The equation of state of the spinless model with two repulsions on the comb

Spinless fermions move on an infinite one-dimensional lattice with sites A and B in each cell. Each cell's bonds, with the far end's cell offset in brackets, are of four types:
  α (backbone): A–A(1), with t = 1, V = 1
  β (teeth): A–B, with t = 2, V = 1
  γ (farther pairs): A–B(1), B–A(1), with t = 0, V = 0.75
  δ (farther pairs): A–A(2), with t = 0, V = 0.75
Coordination numbers are 7 for A, and 3 for B.

  H = Σ_bonds [−t T_ij + V n_i n_j],

with T_ij = c†_i c_j + h.c. and n_i = c†_i c_i. Let e(n) be the ground-state energy per site at n fermions per site. What do bounds on it prove about the chemical potential, the charge gap at n = 1/2 and phase separation?

Bounds are rounded outwards (lower ones down, upper ones up), the lines' intercepts down and trial values Φ up. Percentages come from the printed numbers.

Lower bounds come from Anderson's argument. In a symmetry-averaged state equivalent terms have equal means, so one cell of H − μ Σ n_i has the same mean as any cluster operator h with the same total coefficient for each type of term. That mean is at least the lowest level of h over all particle numbers. The coefficients are optimized on the sites A0 A1 B1 A2 B2 A3, and then on A0 B0 A1 B1 A2 B2 A3 B3 A4 B4 A5 B5 A6, in 4 s a point. Sites are named by position, so B1 is site B of cell 1. Upper bounds are from matrix-product states of bond dimension up to 56. The gap between the two is given relative to the energy that the upper bound gains over uncorrelated sites, filled at random.

At n = 1/2, with sites numbered from 1 as listed, the coefficients on six sites, at μ = 1.5, round to
  h = −0.526(T_12 + T_46)/2 − 0.474 T_24 − 2(T_23 + T_45)/2 + 0.202(n_1 n_2 + n_4 n_6)/2 + 0.798 n_2 n_4 + (n_2 n_3 + n_4 n_5)/2 + 0.287(n_1 n_3 + n_5 n_6)/2 + 1.213(n_2 n_5 + n_3 n_4)/2 + 0.75(n_1 n_4 + n_2 n_6)/2 − 0.465(n_1 + n_6)/2 − 1.035(n_2 + n_4)/2 − 1.5(n_3 + n_5)/2.
With 0, 1, 2, … fermions the lowest levels are about 0.00, −1.90, −2.960, −2.960, −2.953, −1.55, 1.25. The proved minimum gives e ≥ [−2.9601 + 1.5]/2 ≥ −0.7301. A separate certificate, not shown, has less rounded coefficients, and its own minimum over all particle numbers gives −0.7300.

The table's other lower bounds, including all those on 13 sites, come from separate certificates that are not shown. Unless stated otherwise, what follows uses the better lower bound in each row. Each certificate holds at every density, as a line of slope μ below e(n).
n | lower bound, 6 sites | lower bound, 13 sites | upper bound | uncorrelated sites | gap | the better bound's line
1/6 | −0.5157 | −0.4826 | −0.4735 | 0.0590 | 1.7% | −0.1495 − 1.999n
1/4 | −0.6436 | −0.6139 | −0.6048 | 0.1328 | 1.2% | −0.3367 − 1.109n
1/3 | −0.7159 | −0.6809 | −0.6731 | 0.2361 | 0.86% | −0.5153 − 0.497n
3/8 | −0.7325 | −0.6984 | −0.6919 | 0.2988 | 0.66% | −0.5649 − 0.356n
1/2 | −0.7300 | −0.7270 | −0.7265 | 0.5313 | 0.040% | −1.567 + 1.68n
2/3 | −0.1886 | −0.1552 | −0.1442 | 0.9444 | 1.0% | −2.9566 + 4.202n
3/4 | 0.2153 | 0.2482 | 0.2592 | 1.1953 | 1.2% | −3.8521 + 5.467n
5/6 | 0.7406 | 0.7641 | 0.7748 | 1.4757 | 1.5% | −4.9634 + 6.873n
7/8 | 1.0437 | 1.0714 | 1.0797 | 1.6270 | 1.5% | −5.7983 + 7.851n
Exactly, e(0) = 0 and e(1) = 2.125.

Since e is convex, its slopes on either side of n lie between those of any chords to a lower and a higher density. The best chords give:
  n = 1/6: μ ≥ (−0.4826 − 0)/(1/6) ≥ −2.90 and μ ≤ (−0.6048 + 0.4826)/(1/12) ≤ −1.46
  n = 1/4: μ ≥ (−0.6139 + 0.4735)/(1/12) ≥ −1.69 and μ ≤ (−0.6731 + 0.6139)/(1/12) ≤ −0.71
  n = 1/3: μ ≥ (−0.6809 + 0.6048)/(1/12) ≥ −0.92 and μ ≤ (−0.7265 + 0.6809)/(1/6) ≤ −0.27
  n = 3/8: μ ≥ (−0.6984 + 0.6731)/(1/24) ≥ −0.61 and μ ≤ (−0.7265 + 0.6984)/0.125 ≤ −0.22
  n = 1/2: μ ≥ (−0.7270 + 0.6919)/0.125 ≥ −0.29 and μ ≤ (−0.1442 + 0.7270)/(1/6) ≤ 3.50
  n = 2/3: μ ≥ (−0.1552 + 0.7265)/(1/6) ≥ 3.42 and μ ≤ (0.2592 + 0.1552)/(1/12) ≤ 4.98
  n = 3/4: μ ≥ (0.2482 + 0.1442)/(1/12) ≥ 4.70 and μ ≤ (0.7748 − 0.2482)/(1/12) ≤ 6.32
  n = 5/6: μ ≥ (0.7641 − 0.2592)/(1/12) ≥ 6.05 and μ ≤ (1.0797 − 0.7641)/(1/24) ≤ 7.58
  n = 7/8: μ ≥ (1.0714 − 0.7748)/(1/24) ≥ 7.11 and μ ≤ (2.125 − 1.0714)/0.125 ≤ 8.43
The charge gap at n = 1/2, the jump of the slope, is at most 3.50 + 0.29 = 3.79. Chords cannot show that it is positive.

If two densities coexist, e is linear between them. That rules out these pairs, and any that enclose them:
  0 and 1/4: mixed with weights 1/3 and 2/3, they have energy at least −0.4093, but e(1/6) ≤ −0.4735;
  1/6 and 1/3: mixed with weights 1/2 and 1/2, they have energy at least −0.5818, but e(1/4) ≤ −0.6048;
  1/4 and 3/8: mixed with weights 1/3 and 2/3, they have energy at least −0.6703, but e(1/3) ≤ −0.6731;
  3/8 and 2/3: mixed with weights 4/7 and 3/7, they have energy at least −0.4656, but e(1/2) ≤ −0.7265;
  1/2 and 3/4: mixed with weights 1/3 and 2/3, they have energy at least −0.0769, but e(2/3) ≤ −0.1442;
  2/3 and 5/6: mixed with weights 1/2 and 1/2, they have energy at least 0.3044, but e(3/4) ≤ 0.2592;
  3/4 and 7/8: mixed with weights 1/3 and 2/3, they have energy at least 0.7970, but e(5/6) ≤ 0.7748;
  5/6 and 1: mixed with weights 3/4 and 1/4, they have energy at least 1.1043, but e(7/8) ≤ 1.0797.

At a given μ the density minimizes e − μn. A line a + sn and a trial value Φ of e − μn then require a + (s − μ)n ≤ Φ.
  At μ = 0 the state with n = 1/2 reaches −0.7265, so n ≥ (−0.7265 + 0.5649)/(−0.356) ≥ 0.45 and n ≤ (−0.7265 + 1.5670)/1.68 ≤ 0.51.
  At μ = 2 the state with n = 1/2 reaches −1.7265, so n ≥ (−1.7265 + 1.5670)/(1.68 − 2) ≥ 0.49 and n ≤ (−1.7265 + 2.9566)/(4.202 − 2) ≤ 0.56.
  At μ = 4 the state with n = 2/3 reaches −2.8108, so n ≥ (−2.8108 + 1.5670)/(1.68 − 4) ≥ 0.53 and n ≤ (−2.8108 + 3.8521)/(5.467 − 4) ≤ 0.71.
  At μ = 6 the state with n = 3/4 reaches −4.2408, so n ≥ (−4.2408 + 3.8521)/(5.467 − 6) ≥ 0.72 and n ≤ (−4.2408 + 4.9634)/(6.873 − 6) ≤ 0.83.